A correlation in the Ising antiferromagnet in a field on the honeycomb lattice

The infinite honeycomb lattice has sites A and B in each cell (x,y). The bonds are A–B, A–B(−1,0), A–B(0,−1) and their translates, where a bare letter means cell 0. Each site has a spin + or −, and δᵢⱼ is 1 for equal spins and 0 otherwise, while uᵢ is 1 for + and 0 for −. The Boltzmann weight has a factor (2/3)^δᵢⱼ for each bond and 3^uᵢ for each site. Up to a shift of the energy's zero, that is H = −ΣJσᵢσⱼ − hΣσᵢ with βJ = −0.203 and βh = 0.549. Bound ⟨δᵢⱼ⟩ on sites A and B, averaged over the lattice's symmetries, in any periodic Gibbs state.

Bounds are rounded outwards (lower ones down, upper ones up), and the gaps between them come from the printed numbers.

Averaging over lattice symmetries keeps a state Gibbs. In a Gibbs state any finite set of free sites has Boltzmann probabilities given its boundary (the Dobrushin–Lanford–Ruelle equations), but the boundary's distribution is unknown. So any quantity's average lies between its least and greatest conditional mean, and terms that average to zero by symmetry may be added to it first. The tables give these conditional means, with one boundary state for each distinct row of means, and in each ⟨X⟩ is the wanted average.

Let site 0 = A be free, with the boundary 1 = B, 2 = B(−1,0), 3 = B(0,−1). Take X = (δ₀₁ + δ₀₂ + δ₀₃)/3, Y = u₀ and V = (u₁ + u₂ + u₃)/3. By symmetry ⟨Y⟩ = ⟨V⟩.
boundary | odds +:− | X | Y | V | X + (4/15)(Y − V) | X + (1/3)(Y − V)
+++ | 8:9 | 8/17 | 8/17 | 1 | 28/85 | 0.294
++− | 2:1 | 5/9 | 2/3 | 2/3 | 0.556 | 5/9
+−− | 9:2 | 13/33 | 9/11 | 1/3 | 0.523 | 5/9
−−− | 81:8 | 8/89 | 81/89 | 0 | 0.333 | 0.393
X + (4/15)(Y − V) is least at +++, so ⟨X⟩ ≥ 28/85. X + (1/3)(Y − V) is greatest at ++− and +−−, so ⟨X⟩ ≤ 5/9.

Let sites 0 = B(−1,0) and 1 = A be free, with the boundary 2 = A(−1,0), 3 = A(−1,1), 4 = B, 5 = B(0,−1). Take X = δ₀₁, Y = (u₀ + u₁)/2, V = (u₂ + u₃ + u₄ + u₅)/4 and W = (δ₀₂ + δ₀₃ + δ₁₄ + δ₁₅)/4. By symmetry ⟨Y⟩ = ⟨V⟩ and ⟨X⟩ = ⟨W⟩.
boundary | odds ++:+−:−+:−− | X | Y | V | W | X − (9/20)(Y − V) + (19/34)(X − W) | X − (5/38)(Y − V) − (3/17)(X − W)
++++ | 16:18:18:9 | 25/61 | 34/61 | 1 | 34/61 | 0.527 | 0.49411
+++− | 8:4:9:2 | 10/23 | 29/46 | 3/4 | 47/92 | 0.44607 | 0.464
++−− | 72:16:81:8 | 80/177 | 241/354 | 1/2 | 56/177 | 0.4464 | 0.404
+−+− | 18:9:9:2 | 10/19 | 27/38 | 1/2 | 1/2 | 0.4463 | 0.494
+−−− | 162:36:81:8 | 170/287 | 63/82 | 1/4 | 0.3267 | 0.508 | 0.477
−−−− | 729:162:162:16 | 0.697 | 0.833 | 0 | 0.167 | 0.618 | 0.494
X − (9/20)(Y − V) + (19/34)(X − W) is least at +++−, so ⟨X⟩ ≥ 0.4460. X − (5/38)(Y − V) − (3/17)(X − W) is greatest at ++++, so ⟨X⟩ ≤ 0.4942.

Let sites 0 = B(0,−1), 1 = A(1,−1) and 2 = A be free, with the boundary 3 = A(0,−1), 4 = B(1,−1), 5 = B(1,−2), 6 = B, 7 = B(−1,0). Take X = (δ₀₁ + δ₀₂)/2, Y = u₀, V = (u₁ + u₂ + u₃ + u₄ + u₅ + u₆ + u₇)/7 and W = δ₀₃. By symmetry ⟨Y⟩ = ⟨V⟩ and ⟨X⟩ = ⟨W⟩.
boundary | X | Y | V | W | X − (13/77)(Y − V) + (4/61)(X − W) | X − (15/44)(Y − V) + (5/57)(X − W)
+++++ | 190/451 | 289/451 | 0.869 | 289/451 | 0.4454 | 0.480
++++− | 25/56 | 17/28 | 443/588 | 17/28 | 0.461 | 0.4822
+++−− | 0.464 | 374/641 | 0.630 | 374/641 | 0.464 | 0.469
++−+− | 130/283 | 162/283 | 0.638 | 162/283 | 0.463 | 0.472
++−−− | 0.4684 | 108/197 | 0.5135 | 108/197 | 0.457 | 0.450
+−−−− | 0.4714 | 0.5238 | 0.3891 | 0.5238 | 0.4452 | 0.421
−++++ | 160/361 | 289/361 | 0.717 | 72/361 | 0.4451 | 0.436
−+++− | 295/591 | 153/197 | 0.602 | 44/197 | 0.488 | 0.464
−++−− | 0.5401 | 561/739 | 0.4797 | 178/739 | 0.513 | 0.471
−+−+− | 530/971 | 729/971 | 0.487 | 242/971 | 0.521 | 0.482
−+−−− | 385/664 | 243/332 | 0.364 | 89/332 | 0.538 | 0.482
−−−−− | 0.6086 | 0.7122 | 0.2413 | 0.2878 | 0.550 | 0.476
X − (13/77)(Y − V) + (4/61)(X − W) is least at −++++, so ⟨X⟩ ≥ 0.4451. X − (15/44)(Y − V) + (5/57)(X − W) is greatest at ++++−, so ⟨X⟩ ≤ 0.4822.

Using every such identity gives a linear program for the boundary states' probabilities. Each row below adds one set of free sites, which replaces any that it contains. Gaps are relative to |⟨δᵢⱼ⟩ − 1/2|, the distance from random states, which is 0.0295 at the last row's midpoint.
region added | unknowns | ⟨δᵢⱼ⟩ ≥ | ⟨δᵢⱼ⟩ ≤ | gap | time
each single site | 4 | 0.330 | 0.556 | 766% | <0.01 s
B(−1,0), A | 7 | 0.446 | 0.494 | 163% | <0.01 s
B(0,−1), A(1,−1), A | 20 | 0.461 | 0.477 | 54% | 0.02 s
A, B, A(1,0), A(0,1) | 16 | 0.461 | 0.475 | 47% | 0.01 s
B(0,−1), A(1,−1), A, B, A(1,0) | 56 | 0.4654 | 0.4729 | 25% | 0.06 s
B(0,−1), A(1,−1), B(1,−1), A, B, A(1,0) | 29 | 0.4654 | 0.4729 | 25% | 0.02 s
B(0,−1), A(1,−1), B(1,−1), A, B, A(1,0), A(0,1) | 72 | 0.4698 | 0.4712 | 4.7% | 0.2 s
B(1,−2), B(0,−1), A(1,−1), B(1,−1), A, B, A(1,0), A(0,1) | 76 | 0.4700 | 0.4712 | 4.1% | 0.3 s
B(0,−1), A(1,−1), B(1,−1), A, B, A(1,0), A(0,1), B(0,1), A(1,1) | 332 | 0.47031 | 0.47062 | 1.1% | 10 s
B(0,−1), A(1,−1), B(1,−1), A, B, A(1,0), B(1,0), A(0,1), B(0,1), A(1,1) | 152 | 0.47031 | 0.47062 | 1.1% | 3 s

In row 7, the range is [0.4366, 0.5161] from one region and its own symmetries alone, [0.4653, 0.4732] with identities between single sites and [0.4698, 0.4713] with those between pairs. With the weight (2/3)^(δᵢⱼ) changed to w^(δᵢⱼ), row 7 gives [0.1977, 0.3034] at w = 1/3, [0.3697, 0.3860] at w = 1/2, [0.5357, 0.5359] at w = 4/5 and [0.5703, 0.5704] at w = 7/8.